A two-dimensional donor at the focus of a hard half ellipse

Let r₁ and r₂ be the distances from z = −2 and z = 2 on the axis. An electron is kept to r₁ + r₂ < 8 and z > 0, with ψ = 0 on the boundary and H = −½∇² − 1/r₂, in effective atomic units. Enclose E, the lowest level that is odd in y, in the continuum (y, z) plane.

Bounds are rounded outwards (lower ones down, upper ones up), as are the least and greatest ratios before they are added. Gaps come from the printed numbers.

Removing the wall gives E ≥ −2/9. The disc of radius 2 about the nucleus fits inside, so a local-energy bound in it gives E ≤ 0.7608. The disc of radius 4 contains the cavity, so a local-energy bound in it gives E ≥ −0.1101.

With ξ, η = (r₁ ± r₂)/4 and ψ = y f(ξ)g(η), 2r₁r₂(H − ε)ψ/ψ = α(ξ) + β(η), where
  αf = (1 − ξ²)f″ − 3ξf′ − (8εξ² + 4ξ)f,
  βg = (η² − 1)g″ + 3ηg′ + (8εη² − 4η)g.
For positive f and g that vanish at the wall, min α + min β ≥ 0 proves E ≥ ε, and max α + max β ≤ 0 proves E ≤ ε, since (H − ε)ψ/ψ then has one sign (Barta). Put ξ = 1 + t in f and η = 1 − t in g, with derivatives in t from now on. When a quotient's numerator and denominator are expanded in t^j(1 − t)^(n − j), it is a weighted mean of the ratios of their coefficients.

At ε = 0.18:
  αf = −(2t + t²)f″ − (3 + 3t)f′ − (5.44 + 6.88t + 1.44t²)f, and a finite α needs f″(1) = −2f′(1),
  f = (1 − t)(77 − 42t − 4t² + 6t³ − t⁴) = 77 − 119t + 38t² + 10t³ − 7t⁴ + t⁵,
  α = (−61.88 + 32.72t + 19.84t² − 22.64t³ + 4.92t⁴ − 1.76t⁵ + 1.44t⁶)/(77 − 42t − 4t² + 6t³ − t⁴),
  with ratios −61.88/77 ≈ −0.8036, −338.56/420 ≈ −0.8061, −744.76/941 ≈ −0.7915, −853.68/1110 ≈ −0.7691, −544.96/728 ≈ −0.7486, −188.16/252 ≈ −0.7467, −27.36/36 ≈ −0.7600.
  βg = −(2t − t²)g″ − (3 − 3t)g′ − (2.56 − 1.12t − 1.44t²)g, and a finite β needs g″(1) = 0,
  g = (1 − t)(8 − t − t² + t³) = 8 − 9t + 2t³ − t⁴,
  β = (6.52 + 11.52t − 29.04t² + 18.88t³ − 0.32t⁴ + 1.44t⁵)/(8 − t − t² + t³),
  with ratios 6.52/8 ≈ 0.8150, 44.12/39 ≈ 1.1313, 82.24/75 ≈ 1.0965, 66.08/72 ≈ 0.9178, 29/35 ≈ 0.8286, 9/7 ≈ 1.2857.
Since −0.807 + 0.815 > 0, E ≥ 0.18.

At ε = 0.22:
  αf = −(2t + t²)f″ − (3 + 3t)f′ − (5.76 + 7.52t + 1.76t²)f,
  f = (1 − t)(124 − 59t − 16t² + 13t³ − 2t⁴) = 124 − 183t + 43t² + 29t³ − 15t⁴ + 2t⁵,
  α = (−165.24 + 75.36t + 32.6t² − 30.72t³ + 11.92t⁴ − 7.84t⁵ + 3.52t⁶)/(124 − 59t − 16t² + 13t³ − 2t⁴),
  with ratios −165.24/124 ≈ −1.3326, −916.08/685 ≈ −1.3373, −2069.2/1549 ≈ −1.3358, −2451.52/1839 ≈ −1.3331, −1609.64/1211 ≈ −1.3292, −560.4/420 ≈ −1.3343, −80.4/60 ≈ −1.3400.
  βg = −(2t − t²)g″ − (3 − 3t)g′ − (2.24 − 0.48t − 1.76t²)g,
  g = (1 − t)(8 − t − t² + t³) = 8 − 9t + 2t³ − t⁴,
  β = (9.08 + 6.08t − 26.16t² + 19.52t³ − 1.28t⁴ + 1.76t⁵)/(8 − t − t² + t³),
  with ratios 9.08/8 ≈ 1.1350, 51.48/39 ≈ 1.3200, 88.96/75 ≈ 1.1861, 68.32/72 ≈ 0.9489, 29/35 ≈ 0.8286, 9/7 ≈ 1.2857.
Since −1.329 + 1.320 < 0, E ≤ 0.22.

Polynomials fitted to flatten α and β do better, and are checked exactly. Numerical solutions guide the fits and each ε. The ranges are taken at ε ≈ E, and gaps are relative to the rise 0.423 above the free level. Degree 2 gave no enclosure.
degree | range of α | range of β | lower | upper | relative gap | seconds
3 | 0.63 | 0.92 | 0.14 | 0.46 | 0.76 | 0.2
4 | 0.11 | 0.26 | 0.182 | 0.223 | 0.097 | 0.1
6 | 1.1e-4 | 0.013 | 0.2003 | 0.2018 | 0.0035 | 0.1
8 | 5.1e-6 | 5.6e-4 | 0.200969 | 0.201031 | 1.5e-4 | 0.2
11 | 6.6e-9 | 4.5e-6 | 0.20099969 | 0.20100019 | 1.2e-6 | 0.2
15 | 9.5e-13 | 6.2e-9 | 0.20099994024 | 0.20099994091 | 1.6e-9 | 0.3
α and β approach the separation constants −1.076 and 1.076 (uncertified).

Varying the wall's ξ:
wall's ξ | lower | upper
1.7 | 0.56884 | 0.56885
2 | 0.20099 | 0.20100
2.4 | 0.00039 | 0.00040
2.8 | −0.08468 | −0.08467